A two-dimensional trion with unlike holes: a moment bootstrap for the energy, and which identities to add

Particles 1, 2 and 3 move in the xy plane with masses 2, 10 and 1 and charges 1, 1 and −1, and their centre of mass is at rest. The distances of 1 and 2 from 3 are a and b, and from each other u. Throughout, ∇² stands for Σ∇ᵢ²/mᵢ and ∇f·∇g for Σ∇ᵢf·∇ᵢg/mᵢ, summed over the moving particles. E is the ground-state energy. In units with ħ = 1, in which the Coulomb energy of unit charges at unit distance is 1,
  H = −∇²/2 + V, with V = −1/a − 1/b + 1/u.
A large variational calculation gives E ≈ −1.8976 (computed), and the continuum starts at −20/11. The task is to prove a lower bound without a basis set.

The configurations are |a − b| ≤ u ≤ a + b. The cosines of the triangle's angles at 1, 2 and 3 are c₁ = (a² + u² − b²)/(2au), c₂ = (b² + u² − a²)/(2bu) and c = (a² + b² − u²)/(2ab). The lowest state is unique and has no nodes, so it is a function of a, b and u. With Δ = ∇²,
  |∇a|² = 3/2, |∇b|² = 11/10, |∇u|² = 3/5, ∇a·∇b = c, ∇a·∇u = c₁/2, ∇b·∇u = c₂/10, Δa = 3/(2a), Δb = 11/(10b), Δu = 3/(5u).

Let ψ be the lowest state, ⟨X⟩ the mean of X with weight |ψ|², and g = ∇ ln ψ. For any function f, ⟨f(H − E)⟩ = 0, which after integrating by parts reads
  ⟨f|g|²/2 + f(V − E) − Δf/4⟩ = 0.
For any vector field Y, integrating by parts gives
  ⟨Y·g + div Y/2⟩ = 0,
where div(h∇v) = ∇h·∇v + hΔv. Here Y and ∇f must stay bounded near the charges, have no jumps, and grow at most like a power, so that no boundary term is left. The bootstrap keeps a few of these identities, forgets that they come from a wave function, and allows any probability distribution of the configuration and of g that satisfies them. The bound is the lowest energy of any allowed distribution. An identity that this distribution already satisfies can't improve it alone. One that it violates may not either, if other distributions tie with it. To prove a bound, add the identities with multipliers, so that f and Y become sums, and κ multiplies the virial theorem, ⟨|g|²/2 − V′/2⟩ = 0, where V′ is the derivative of V with respect to a dilation, which multiplies each term by its degree in length. Completing the square in g gives
  ⟨f(V − E) − κV′/2 − Δf/4 + div Y/2 − |Y|²/(2(f + κ))⟩ ≤ 0, provided that f ≥ 0 and f + κ ≥ 0.
So if the function in these brackets is nowhere negative with E₀ in place of E, then (E − E₀)⟨f⟩ ≥ 0, and E ≥ E₀. “Proved” means that this was verified rigorously for all configurations by Bernstein subdivision. Proved bounds are rounded down, and the gaps and their percentages come from the bounds and E as printed. Limits are for ε → 0⁺, and a vanishing probability can still add to a mean that is large there. The distributions are rounded, so they meet even the kept identities only to within about 3% of their terms.

Each round scans a list of 29 simple identities for single additions, taking each f with its matching Y. It also looks for groups, by adding all the identities up to some degree and, if they gain, dropping the least useful in turn. It sets aside additions that gain too little, are numerically doubtful, or would bring more than 8 new identities or 20 in all. Of the rest it keeps the one with the largest estimate of ln(old gap/new gap)/(n + 1), even if another has a better bound. Here n is the number of identities added, and the gap is to the computed E. Any other additions shown are picked afterwards, and only if their bounds are worse and don't nearly tie. The tests on the distributions also come afterwards, and play no part in the choice.

Start with (1), (2) and (3):
  (1) f = 1: ⟨|g|²⟩/2 − ⟨1/a⟩ − ⟨1/b⟩ + ⟨1/u⟩ − E = 0.
  (2) Y = ∇a: ⟨∇a·g⟩ + 3⟨1/a⟩/4 = 0.
  (3) Y = ∇b: ⟨∇b·g⟩ + 11⟨1/b⟩/20 = 0.
With f = 1 and Y = 1.34∇a + 1.82∇b, E ≥ −5.7 is proved, which leaves a gap of 3.8 to the computed E.
The allowed distribution with the lowest energy is about this one (computed), which no wave function has:
  probability 1 at a = 1, b = 1/ε + 1, u = 1/ε (particle 2 far away, in line on the same side of 3), with g = −1.34∇a − 1.82∇b
  probability 6.1ε at a = 1 + ε, b = ε, u = 1 (particle 2 at 3, in line on the same side of 3), with g = −1.34∇a − 1.82∇b
  probability 4.1ε at a = ε, b = 1 + ε, u = 1 (particle 1 at 3, in line on the same side of 3), with g = −1.34∇a − 1.82∇b

Round 1. Some of the candidate identities, tested on this distribution with E = −5.7:
  (4) f = bu: ⟨bu|g|²⟩/2 − 3⟨b/u⟩/20 − 11⟨u/b⟩/40 − ⟨bu/a⟩ + ⟨b⟩ − ⟨u⟩ − ⟨c₂⟩/20 − E⟨bu⟩ = 0.
    Here the left side tends to +∞.
  (5) Y = bu∇a: ⟨bu∇a·g⟩ + 3⟨bu/a⟩/4 + ⟨bc₁⟩/4 + ⟨uc⟩/2 = 0.
    Here the left side tends to −∞.
  (6) Y = bu∇b: ⟨bu∇b·g⟩ + 11⟨u⟩/10 + ⟨bc₂⟩/20 = 0.
    Here the left side tends to −∞.
  (7) f = u: ⟨u|g|²⟩/2 − 3⟨1/u⟩/20 + 1 − ⟨u/a⟩ − ⟨u/b⟩ − E⟨u⟩ = 0.
    Here the left side tends to +∞.
  (8) Y = u∇b: ⟨u∇b·g⟩ + 11⟨u/b⟩/20 + ⟨c₂⟩/20 = 0.
    Here the left side tends to −∞.
  (9) Y = b∇a: ⟨b∇a·g⟩ + 3⟨b/a⟩/4 + ⟨c⟩/2 = 0.
    Here the left side tends to −∞.
  (10) f = a: ⟨a|g|²⟩/2 − 3⟨1/a⟩/8 − 1 − ⟨a/b⟩ + ⟨a/u⟩ − E⟨a⟩ = 0.
    Here the left side is 5.61 − 1.91 − 1.00 − 6.10 + 0 + 5.70 ≈ 2.30.
  (11) Y = a∇b: ⟨a∇b·g⟩ + 11⟨a/b⟩/20 + ⟨c⟩/2 = 0.
    Here the left side is −3.34 + 3.36 + 0.50 ≈ 0.52.
  (12) Y = ∇u: ⟨∇u·g⟩ + 3⟨1/u⟩/10 = 0.
    Here the left side is 0.488 + 0 ≈ 0.488.
  (13) Y = b∇b: ⟨b∇b·g⟩ + 11/10 = 0.
    Here the left side tends to −∞.
  (14) The virial theorem, from ⟨[H, G]⟩ = 0 for the generator G of dilations: ⟨|g|²⟩/2 − ⟨1/a⟩/2 − ⟨1/b⟩/2 + ⟨1/u⟩/2 = 0.
    Here the left side is 5.61 − 2.55 − 3.05 + 0 ≈ 0.01.
  (15) Y = a∇a: ⟨a∇a·g⟩ + 3/2 = 0.
    Here the left side is −3.83 + 1.50 ≈ −2.33.
Adding identities to those kept so far would give (computed):
  (4), (5) and (6): no gain (meaning under about 1% of what is left to gain)
  (12): no gain
  (7), (8), (9), (10), (11) and (13): E ≥ −2.7
  (14): no gain
  (10), (11) and (15): no gain
Keep (7), (8), (9), (10), (11) and (13). Leaving one of them out would give, for example (computed):
  (7), (8), (9), (10) and (11) alone: E ≥ −4.0
  (7), (8), (9), (10) and (13) alone: E ≥ −3.3
With f = 1 + 1.3a + 1.1u and Y = (2.05 + 1.7b)∇a + (1.9 + 3a − 2b + 1.6u)∇b, E ≥ −2.68 is proved, which leaves a gap of 0.78.
The allowed distribution with the lowest energy is about this one (computed), which no wave function has:
  probability 0.49 at a = 0.18, b = 0.55, u = 0.55 (81° apart as seen from 3), with g = −1.62∇a − 1.21∇b
  probability 0.51 at a = 0.79, b = 0.17, u = 0.62 (in line on the same side of 3), with g = −0.863∇a − 1.82∇b
  probability 0.36ε² at a = ε², b = ε + ε², u = ε (both at 3, in line on the same side of 3), with g = −2.05∇a − 1.9∇b
  probability 0.21ε² at a = 1/ε², b = 1/ε² + 1/ε, u = 1/ε (both far away, in line on the same side of 3), with g = −1.31∇a − 0.769∇b
  probability 0.056ε² at a = ε + ε², b = ε², u = ε (both at 3, in line on the same side of 3), with g = −2.05∇a − 1.9∇b

Round 2. Some of the candidate identities, tested on this distribution with E = −2.68:
  (14) as above.
    Here the left side is 3.53 − 1.86 − 1.97 + 0.86 ≈ 0.56.
  (12) as above.
    Here the left side is −0.248 + 0.514 ≈ 0.266.
  (16) Y = u∇a: ⟨u∇a·g⟩ + 3⟨u/a⟩/4 + ⟨c₁⟩/4 = 0.
    Here the left side is −1.69 + 1.42 + 0.15 ≈ −0.12.
  (15) as above.
    Here the left side is −2.06 + 1.50 ≈ −0.56.
Adding identities to those kept so far would give (computed):
  (14): E ≥ −2.61
  (12), (15) and (16): E ≥ −2.41
  (15): E ≥ −2.54
Keep (12), (15) and (16). Leaving one of them out would give, for example (computed):
  (12) and (16) alone: E ≥ −2.61
  (12) and (15) alone: E ≥ −2.48
With f = 1 + 0.2a + 2.1u and Y = (1.48 − 1.4a + 1.4b + 1.4u)∇a + (1.9 + 2a − 1.6b + 2.3u)∇b + ∇u, E ≥ −2.43 is proved, which leaves a gap of 0.53.
The allowed distribution with the lowest energy is about this one (computed), which no wave function has:
  probability 0.72 at a = 0.72, b = 0.21, u = 0.67 (68° apart as seen from 3), with g = −0.668∇a − 1.78∇b − 0.39∇u
  probability 0.28 at a = 0.2, b = 0.77, u = 0.69 (59° apart as seen from 3), with g = −1.3∇a − 1.07∇b − 0.402∇u
  probability 0.33ε² at a = ε², b = ε + ε², u = ε (both at 3, in line on the same side of 3), with g = −1.48∇a − 1.9∇b − ∇u
  probability 0.16ε² at a = 1/ε², b = 1/ε² + 1/ε, u = 1/ε (both far away, in line on the same side of 3), with g = −2∇b
  probability 0.0073ε² at a = ε + ε², b = ε², u = ε (both at 3, in line on the same side of 3), with g = −1.48∇a − 1.9∇b − ∇u

Round 3. Some of the candidate identities, tested on this distribution with E = −2.43:
  (17) f = b: ⟨b|g|²⟩/2 − 11⟨1/b⟩/40 − 1 − ⟨b/a⟩ + ⟨b/u⟩ − E⟨b⟩ = 0.
    Here the left side is 1.32 − 1.04 − 1.00 − 1.29 + 0.54 + 1.28 ≈ −0.19.
  (18) f = u²: ⟨u²|g|²⟩/2 − 3/5 − ⟨u²/a⟩ − ⟨u²/b⟩ + ⟨u⟩ − E⟨u²⟩ = 0.
    Here the left side is 1.57 − 0.60 − 1.12 − 1.71 + 0.68 + 1.50 ≈ 0.32.
  (19) Y = u²∇a: ⟨u²∇a·g⟩ + 3⟨u²/a⟩/4 + ⟨uc₁⟩/2 = 0.
    Here the left side is −1.25 + 0.84 + 0.20 ≈ −0.21.
  (20) Y = u²∇b: ⟨u²∇b·g⟩ + 11⟨u²/b⟩/20 + ⟨uc₂⟩/10 = 0.
    Here the left side is −1.32 + 0.94 + 0.01 ≈ −0.37.
  (21) Y = b∇u: ⟨b∇u·g⟩ + 3⟨b/u⟩/10 + ⟨c₂⟩/20 = 0.
    Here the left side is −0.149 + 0.161 + 0.010 ≈ 0.022.
  (22) Y = u²∇u: ⟨u²∇u·g⟩ + 9⟨u⟩/10 = 0.
    Here the left side is −0.228 + 0.608 ≈ 0.380.
  (4) as above.
    Here the left side tends to +∞.
  (5) as above.
    Here the left side tends to −∞.
  (23) f = au: ⟨au|g|²⟩/2 − 3⟨a/u⟩/20 − 3⟨u/a⟩/8 + ⟨a⟩ − ⟨au/b⟩ − ⟨u⟩ − ⟨c₁⟩/4 − E⟨au⟩ = 0.
    Here the left side tends to +∞.
  (24) Y = au∇b: ⟨au∇b·g⟩ + 11⟨au/b⟩/20 + ⟨ac₂⟩/20 + ⟨uc⟩/2 = 0.
    Here the left side tends to −∞.
  (14) as above.
    Here the left side is 2.67 − 1.37 − 1.90 + 0.74 ≈ 0.14.
  (6) as above.
    Here the left side tends to −∞.
Adding identities to those kept so far would give (computed):
  (17): E ≥ −2.40
  (18), (19) and (20): no gain
  (21): no gain
  (14): E ≥ −2.40
  (4), (5), (6), (14), (21), (22), (23) and (24): E ≥ −2.22
Keep (4), (5), (6), (14), (21), (22), (23) and (24). Leaving one of them out would give, for example (computed):
  (4), (5), (14), (21), (22), (23) and (24) alone: E ≥ −2.26
  (4), (5), (6), (21), (22), (23) and (24) alone: E ≥ −2.29
With f = 1 + 0.92a + 1.7u + 4.4au + 4bu, Y = (3.83 − a + 1.87b + 3u + 6bu)∇a + (4.55 + 5a − 0.09b + 2.5u + 8au + 2bu)∇b + (−3.2 + 6b + 3.9u²)∇u and κ = 3, E ≥ −2.23 is proved, which leaves a gap of 0.33.

With 20 identities, the gap is 8.7% of the first one.